A sum of squares for the Majorana–Hubbard model on a graph of six sites and six bonds

The γᵢ are Hermitian, with γᵢγⱼ + γⱼγᵢ = 2δᵢⱼ, and act on 8 states, of both fermion parities. A string is a Hermitian product such as iγ₁γ₂, and squares to 1. Enclose the lowest eigenvalue E₀ of
  (a) H = −2iγ₁γ₂ − 2iγ₂γ₃ − 2iγ₂γ₄ − 2iγ₂γ₅ − iγ₄γ₆ + iγ₅γ₆ − 2γ₂γ₄γ₅γ₆
  (b) H = iγ₁γ₂ + iγ₂γ₃ + 3iγ₂γ₄ + iγ₂γ₅ + 3iγ₄γ₆ + iγ₅γ₆ + γ₂γ₄γ₅γ₆
  (c) H = iγ₁γ₂ + iγ₂γ₃ − iγ₂γ₄ − iγ₂γ₅ − iγ₄γ₆ − iγ₅γ₆ + γ₂γ₄γ₅γ₆

Bounds are rounded outwards (lower ones down, upper ones up). Unless stated otherwise, percentages come from the rounded numbers as printed.

(a) Giving each term its own lowest eigenvalue, E₀ ≥ −12. The aim is to write the energy as a constant plus squares A†A, whose means cannot be negative. Take
  A₁ = 1 − 3iγ₂γ₄ − iγ₅γ₆ + γ₁γ₄ − γ₃γ₄ + γ₄γ₅
    A₁†A₁ = 14 − 6iγ₂γ₄ − 2iγ₅γ₆ − 6γ₂γ₄γ₅γ₆ − 6iγ₁γ₂ − 6iγ₂γ₃ − 6iγ₂γ₅ + 2iγ₄γ₆
  A₂ = 2iγ₁γ₄ + 2iγ₁γ₅ − 3γ₁γ₄γ₅γ₆
    A₂² = 17 + 12iγ₅γ₆ − 12iγ₄γ₆
Let W = 12A₁†A₁ + 5A₂², and compare it with the energy term by term:
operator | coefficient in W | in 36H
iγ₁γ₂ | 12·(−6) = −72 | −72
iγ₂γ₃ | 12·(−6) = −72 | −72
iγ₂γ₄ | 12·(−6) = −72 | −72
iγ₂γ₅ | 12·(−6) = −72 | −72
iγ₄γ₆ | 12·2 + 5·(−12) = −36 | −36
iγ₅γ₆ | 12·(−2) + 5·12 = 36 | 36
γ₂γ₄γ₅γ₆ | 12·(−6) = −72 | −72
1 | 12·14 + 5·17 = 253 | 0
So 36H = W − 253. As ⟨W⟩ ≥ 0, E₀ ≥ −253/36 ≥ −7.0278.

For an upper bound, start from the uniform mixture with iγ₂γ₅ = iγ₄γ₆ = 1. With c = cos θ and s = sin θ, U = exp(iθG/2) has U†PU = cP + i·sPG if P anticommutes with G. Apply U in turn for
  G = iγ₄γ₅, c₁ = 21/29, s₁ = −20/29
  G = γ₃γ₄γ₅γ₆, c₂ = 12/13, s₂ = −5/13
  G = γ₁γ₄γ₅γ₆, c₃ = 12/13, s₃ = 5/13
Only products of the fixed strings have nonzero means in the starting state, so ⟨iγ₁γ₂⟩ = c₂s₃ = 60/169, ⟨iγ₂γ₃⟩ = −s₂ = 5/13, ⟨iγ₂γ₄⟩ = −s₁c₂c₃ = 2880/4901, ⟨iγ₂γ₅⟩ = c₁c₂c₃ = 3024/4901, ⟨iγ₄γ₆⟩ = c₁ = 21/29, ⟨iγ₅γ₆⟩ = s₁ = −20/29, ⟨γ₂γ₄γ₅γ₆⟩ = c₂c₃ = 144/169. This gives ⟨H⟩ = −2·(60/169) − 2·(5/13) − 2·(2880/4901) − 2·(3024/4901) − 21/29 − 20/29 − 2·(144/169) ≤ −7.0065.

Hence −7.0278 ≤ E₀ ≤ −7.0065, a gap of 0.30% of the trial energy's depth below the spectrum's mean (at 0). Numerically (uncertified) E₀ ≈ −7.0101, so the lower bound has 83% of the slack. Of the unrounded lower bound's slack in the ground state, in shares rounded to add up, the squares in turn hold 77%, 23%.

(b) Term by term, E₀ ≥ −11. Take
  A₁ = 1 − iγ₅γ₆ + 2γ₂γ₄γ₅γ₆ − iγ₁γ₄γ₅γ₆ + iγ₃γ₄γ₅γ₆
    A₁†A₁ = 8 − 2iγ₅γ₆ + 4γ₂γ₄γ₅γ₆ + 4iγ₂γ₄ + 4iγ₁γ₂ + 4iγ₂γ₃
  A₂ = 6 + 4iγ₂γ₄ + 6iγ₄γ₆ + 3γ₄γ₅
    A₂†A₂ = 97 + 48iγ₂γ₄ + 72iγ₄γ₆ + 24iγ₂γ₅ + 36iγ₅γ₆
Let W = 6A₁†A₁ + A₂†A₂:
operator | in W | in 24H
iγ₁γ₂ | 6·4 = 24 | 24
iγ₂γ₃ | 6·4 = 24 | 24
iγ₂γ₄ | 6·4 + 48 = 72 | 72
iγ₂γ₅ | 24 | 24
iγ₄γ₆ | 72 | 72
iγ₅γ₆ | 6·(−2) + 36 = 24 | 24
γ₂γ₄γ₅γ₆ | 6·4 = 24 | 24
1 | 6·8 + 97 = 145 | 0
So 24H = W − 145. Thus E₀ ≥ −145/24 ≥ −6.0417.

For an upper bound, start from the uniform mixture with iγ₁γ₂ = iγ₄γ₆ = −1. Apply U in turn for
  G = iγ₁γ₄, c₁ = 4/5, s₁ = −3/5
  G = iγ₁γ₃, c₂ = 21/29, s₂ = −20/29
  G = iγ₁γ₅, c₃ = 21/29, s₃ = 20/29
  G = iγ₄γ₅, c₄ = 12/13, s₄ = 5/13
Then ⟨iγ₁γ₂⟩ = −c₁c₂c₃ = −1764/4205, ⟨iγ₂γ₃⟩ = c₁s₂ = −16/29, ⟨iγ₂γ₄⟩ = s₁c₄ − c₁c₂s₃s₄ = −38676/54665, ⟨iγ₂γ₅⟩ = c₁c₂s₃c₄ + s₁s₄ = 1509/10933, ⟨iγ₄γ₆⟩ = −c₁c₄ − s₁c₂s₃s₄ = −34068/54665, ⟨iγ₅γ₆⟩ = s₁c₂s₃c₄ − c₁s₄ = −6388/10933, ⟨γ₂γ₄γ₅γ₆⟩ = −c₂s₃ = −420/841. This gives ⟨H⟩ = −1764/4205 − 16/29 + 3·(−38676/54665) + 1509/10933 + 3·(−34068/54665) − 6388/10933 − 420/841 ≤ −5.9090.

Hence −6.0417 ≤ E₀ ≤ −5.9090, a gap of 2.2% of the trial energy's depth below the spectrum's mean (at 0). Numerically E₀ ≈ −5.9707, so the lower bound has 54% of the slack. The squares hold 83%, 17%.

(c) Term by term, E₀ ≥ −7. Take
  A₁ = 4 − 2iγ₂γ₅ − 2iγ₄γ₆ − 3iγ₅γ₆ + 2γ₂γ₄γ₅γ₆
    A₁² = 37 − 24iγ₂γ₅ − 24iγ₄γ₆ − 24iγ₅γ₆ + 24γ₂γ₄γ₅γ₆ + 12iγ₂γ₄
  A₂ = 10iγ₁γ₂ − 4iγ₂γ₃ + 4iγ₂γ₄ − 6γ₁γ₃ + 9γ₁γ₄
    A₂†A₂ = 249 + 120iγ₂γ₃ − 180iγ₂γ₄ + 120iγ₁γ₂
Let W = 5A₁² + A₂†A₂:
operator | in W | in 120H
iγ₁γ₂ | 120 | 120
iγ₂γ₃ | 120 | 120
iγ₂γ₄ | 5·12 − 180 = −120 | −120
iγ₂γ₅ | 5·(−24) = −120 | −120
iγ₄γ₆ | 5·(−24) = −120 | −120
iγ₅γ₆ | 5·(−24) = −120 | −120
γ₂γ₄γ₅γ₆ | 5·24 = 120 | 120
1 | 5·37 + 249 = 434 | 0
So 120H = W − 434. Thus E₀ ≥ −217/60 ≥ −3.6167.

For an upper bound, start from the uniform mixture with iγ₁γ₂ = −1, iγ₅γ₆ = 1. Apply U in turn for
  G = iγ₁γ₄, c₁ = 3/5, s₁ = 4/5
  G = iγ₁γ₃, c₂ = 21/29, s₂ = −20/29
  G = iγ₁γ₅, c₃ = 40/41, s₃ = 9/41
Then ⟨iγ₁γ₂⟩ = −c₁c₂c₃ = −504/1189, ⟨iγ₂γ₃⟩ = c₁s₂ = −12/29, ⟨iγ₂γ₄⟩ = s₁ = 4/5, ⟨iγ₂γ₅⟩ = c₁c₂s₃ = 567/5945, ⟨iγ₄γ₆⟩ = 0, ⟨iγ₅γ₆⟩ = c₃ = 40/41, ⟨γ₂γ₄γ₅γ₆⟩ = −s₁c₃ = −32/41. This gives ⟨H⟩ = −504/1189 − 12/29 − 4/5 − 567/5945 − 40/41 − 32/41 ≤ −3.4891.

Hence −3.6167 ≤ E₀ ≤ −3.4891, a gap of 3.7% of the trial energy's depth below the spectrum's mean (at 0). Numerically E₀ ≈ −3.5576, so the upper bound has 54% of the slack. The squares hold 76%, 24%.